Entropy of the five-colouring problem on the edge-decorated honeycomb lattice

The infinite edge-decorated honeycomb lattice has sites A to E in each cell (x,y). The bonds are A–B, A–C, A–E(0,−1), B–D(−1,0), C–D, D–E and their translates, where a bare letter means cell 0. Each site has one of the colours a, b, c, d, e, and δᵢⱼ is 1 for equal colours and 0 otherwise. The Boltzmann weight has a factor (1 − δᵢⱼ) for each bond. Z sums these weights on a box of N sites with free boundaries. Bound p = lim (ln Z)/N, the entropy per site.

Bounds are rounded outwards (lower ones down, upper ones up). Gaps and percentages come from the printed numbers.

Give the states a, b, c, d, e independent probabilities (0, 0, 0, 1/2, 1/2) on A and D; (1/3, 1/3, 1/3, 0, 0) on B, C and E, which breaks no exclusion. No state has an entropy above p, so p ≥ 0.9364.

Order the sites by y, then x, then letter, and write the weight as a product of one factor W per site, which depends on that site and on a few earlier ones, its shield. Summing over the last site turns its W into a number R(shield), and so on backwards, so each site multiplies Z by between min R and max R. Moving a positive factor from some sites in one W to their translates in another leaves p unchanged, and can make R more even. Each site is numbered 0, and its shield 1, 2, … is the first k of its list, but always includes those before the semicolon, with which it interacts.
A: E(0,−1); D(−1,0), E(1,−1), E(−1,0), E(2,−1), E(−2,0)
B: A, D(−1,0);
C: A; E(1,−1), E(−1,0), E(2,−1), E(−2,0), E(3,−1)
D: C; E(1,−1), E(−1,0), E(2,−1), E(−2,0), E(3,−1)
E: D; E(−1,0), E(2,−1), E(1,−1), E(−2,0), E(3,−1)
Shield states are listed up to permuting the colours. States that break an exclusion within the shield cannot occur, and are left out.

With nothing moved, only the sites that interact with site 0 matter.
A: W = (1 − δ₀₁), and R = 4 always.
B: W = (1 − δ₀₁)(1 − δ₀₂), so R(aa) = 4, R(ab) = 3.
C: W = (1 − δ₀₁), and R = 4 always.
D: W = (1 − δ₀₁), and R = 4 always.
E: W = (1 − δ₀₁), and R = 4 always.
Hence 4 × 3 × 4 × 4 × 4 ≤ e^(5p) ≤ 4 × 4 × 4 × 4 × 4, and 1.328 ≤ p ≤ 1.387.

At k = 2, move factors from 1,2 of A to 2,0 of D; 1,2 of B to 0,2 of A and 1,2 of D to 0,2 of C.
A: W = (1 − δ₀₁) · (13/12)^δ₁₂ · (4/3)^δ₀₂, and R = 4×13/12 = 13/3 always.
B: W = (1 − δ₀₁)(1 − δ₀₂) · (3/4)^δ₁₂, and R = 4×3/4 = 3 always.
C: W = (1 − δ₀₁) · (52/51)^δ₀₂, so R(aa) = 4, R(ab) = 52/51 + 3 = 205/51.
D: W = (1 − δ₀₁) · (12/13)^δ₀₂ · (51/52)^δ₁₂, and R = 4×51/52 = 51/13 always.
E: W = (1 − δ₀₁), and R = 4 always.
Hence 13/3 × 3 × 4 × 51/13 × 4 ≤ e^(5p) ≤ 13/3 × 3 × 205/51 × 51/13 × 4, and 1.34088 ≤ p ≤ 1.34187.

Next, arbitrary moved factors are optimized for each side separately, the lower one by a local search. The upper bound is then the Markov entropy decomposition, which replaces the entropy per site by that of a site given its shield. Gaps are relative to Δ ≈ 1.34, the midpoint of the best bounds.
k | shield states | p ≥ | p ≤ | gap/Δ | time
1 | 6 | 1.328 | 1.387 | 4.4% | 0.1 s
2 | 10 | 1.34088 | 1.34187 | 0.074% | 0.2 s
3 | 22 | 1.341617 | 1.341682 | 0.0049% | 0.3 s
4 | 57 | 1.3416628 | 1.3416667 | 0.00029% | 0.3 s
5 | 195 | 1.34166550 | 1.34166578 | 2.1×10⁻⁵% | 2 s
6 | 758 | 1.341665687 | 1.341665703 | 1.2×10⁻⁶% | 0.4 s

The Bethe approximation, 1.341665651, lies 2.7×10⁻⁶% of Δ below the best lower bound. At k = 5, the upper bound is 1.387 with nothing moved, no better with one-site factors, 1.3416800 with pairs and 1.34166578 with triples, as with all factors.